The first gap of the optical superlattice 8 cos 4x − 5 cos 6x

An atom on the infinite line has H = −d²/dx² + V with V = 8 cos 4x − 5 cos 6x, of period π, in recoil units. Bound the gap between bands 1 and 2.

Bounds are rounded outwards (lower ones down, upper ones up). Percentages, and bounds on the gap for this V, come from the printed numbers.

V is even, so by Floquet theory gap n lies between the levels aₙ and bₙ that grow out of cos nx and sin nx. Here they are a₁ and b₁, of antiperiod π. Subdividing the period proves V ≥ v = −10.6, against −13 from the amplitudes alone.

a₁ is the lowest level among cos x, cos 3x, cos 5x, …, where
V cos x = 4 cos 3x + 1.5 cos 5x − 2.5 cos 7x
V cos 3x = 4 cos x − 2.5 cos 3x + 4 cos 7x − 2.5 cos 9x
V cos 5x = 1.5 cos x + 4 cos 9x − 2.5 cos 11x
V cos 7x = −2.5 cos x + 4 cos 3x + 4 cos 11x − 2.5 cos 13x
V cos 9x = −2.5 cos 3x + 4 cos 5x + 4 cos 13x − 2.5 cos 15x
Twice the mean of f(H − E)g, for f and g up to cos 9x, is the matrix

  [1 − E, 4, 1.5, −2.5, 0]
  [4, 6.5 − E, 0, 4, −2.5]
  [1.5, 0, 25 − E, 0, 4]
  [−2.5, 4, 0, 49 − E, 0]
  [0, −2.5, 4, 0, 81 − E]

At E = −1.514 its pivots in Gaussian elimination (exact in sign) are 2.51, 1.65, 22.2, 1.78 and −0.202. As one is negative, min–max gives a₁ < −1.514. On the omitted waves H − E ≥ q² + v − E, where q ≥ 11 is the wave number. So the Schur complement is at least the matrix minus Σ uuᵀ/(q² + v − E), with u each wave's column of couplings. For the lower bound take E = −1.5162:

omitted | u | denominator
cos 11x | (0, 0, −2.5, 4, 0) | 121 − 10.6 + 1.5162 = 111.9162
cos 13x | (0, 0, 0, −2.5, 4) | 169 − 10.6 + 1.5162 = 159.9162
cos 15x | (0, 0, 0, 0, −2.5) | 225 − 10.6 + 1.5162 = 215.9162

The entries that change are
(3, 3): 26.5162 − 6.25/111.9162 ≈ 26.4603546
(3, 4): 0 + 10/111.9162 ≈ 0.0893526
(4, 4): 50.5162 − 16/111.9162 − 6.25/159.9162 ≈ 50.3341529
(4, 5): 0 + 10/159.9162 ≈ 0.0625328
(5, 5): 82.5162 − 16/159.9162 − 6.25/215.9162 ≈ 82.3872012

The pivots become 2.52, 1.66, 22.1, 1.79 and 0.00455. As none is negative, a₁ ≥ −1.5162.

b₁ is the lowest level among sin x, sin 3x, sin 5x, …, where
V sin x = −4 sin 3x + 6.5 sin 5x − 2.5 sin 7x
V sin 3x = −4 sin x + 2.5 sin 3x + 4 sin 7x − 2.5 sin 9x
V sin 5x = 6.5 sin x + 4 sin 9x − 2.5 sin 11x
V sin 7x = −2.5 sin x + 4 sin 3x + 4 sin 11x − 2.5 sin 13x
V sin 9x = −2.5 sin 3x + 4 sin 5x + 4 sin 13x − 2.5 sin 15x
Up to sin 9x the matrix is

  [1 − E, −4, 6.5, −2.5, 0]
  [−4, 11.5 − E, 0, 4, −2.5]
  [6.5, 0, 25 − E, 0, 4]
  [−2.5, 4, 0, 49 − E, 0]
  [0, −2.5, 4, 0, 81 − E]

At E = −1.8425 its pivots are 2.84, 7.71, 1.13, 25.2 and −0.0893. As one is negative, b₁ < −1.8425. For the lower bound take E = −1.8466:

omitted | u | denominator
sin 11x | (0, 0, −2.5, 4, 0) | 121 − 10.6 + 1.8466 = 112.2466
sin 13x | (0, 0, 0, −2.5, 4) | 169 − 10.6 + 1.8466 = 160.2466
sin 15x | (0, 0, 0, 0, −2.5) | 225 − 10.6 + 1.8466 = 216.2466

The entries that change are
(3, 3): 26.8466 − 6.25/112.2466 ≈ 26.79092
(3, 4): 0 + 10/112.2466 ≈ 0.08909
(4, 4): 50.8466 − 16/112.2466 − 6.25/160.2466 ≈ 50.66505
(4, 5): 0 + 10/160.2466 ≈ 0.06240
(5, 5): 82.8466 − 16/160.2466 − 6.25/216.2466 ≈ 82.71785

The pivots become 2.85, 7.73, 1.15, 24.7 and 0.137. As none is negative, b₁ ≥ −1.8466.

So 0.3263 ≤ a₁ − b₁ ≤ 0.3326. With other numbers of waves in each sector:

waves | b₁ | a₁ | uncertainty/gap | time
1 | [−5.5, 1.1] | [−4.6, 1.1] | 3725% | 10 ms
2 | [−2.7, −0.3] | [−1.66, −1.10] | 896% | 2 ms
3 | [−1.858, −1.782] | [−1.61, −1.17] | 156% | 2 ms
4 | [−1.852, −1.811] | [−1.518, −1.501] | 18% | 3 ms
5 | [−1.8466, −1.8425] | [−1.5162, −1.5140] | 1.9% | 10 ms
6 | [−1.846215, −1.846188] | [−1.51605, −1.51564] | 0.13% | 2 ms
7 | [−1.846215, −1.846190] | [−1.5160186, −1.5160164] | 0.0082% | 2 ms
8 | [−1.84621295, −1.84621230] | [−1.51601848, −1.51601762] | 0.00046% | 6 ms

The gap therefore lies in [0.33019382, 0.33019533].

A band's Wannier function is centred on x = 0 if its two edges have the same parity, and on π/2 otherwise (Kohn, Zak). Certified with up to 24 waves, and rounded outwards:

band | bottom | top | centre
1 | a₀ ≥ −2.25 | b₁ ≤ −1.84 | π/2
2 | a₁ ≥ −1.52 | b₂ ≤ −0.95 | π/2
3 | a₂ ≥ 7.06 | a₃ ≤ 8.37 | 0

Changing one amplitude:

amplitude of cos 6x | a₁ − b₁
5 | [−0.331, −0.330]
0 | 0, as the period shortens
−2.5 | [0.176, 0.177]
−5 | [0.330, 0.331]
−10 | [0.520, 0.521]
−15 | [0.561, 0.562]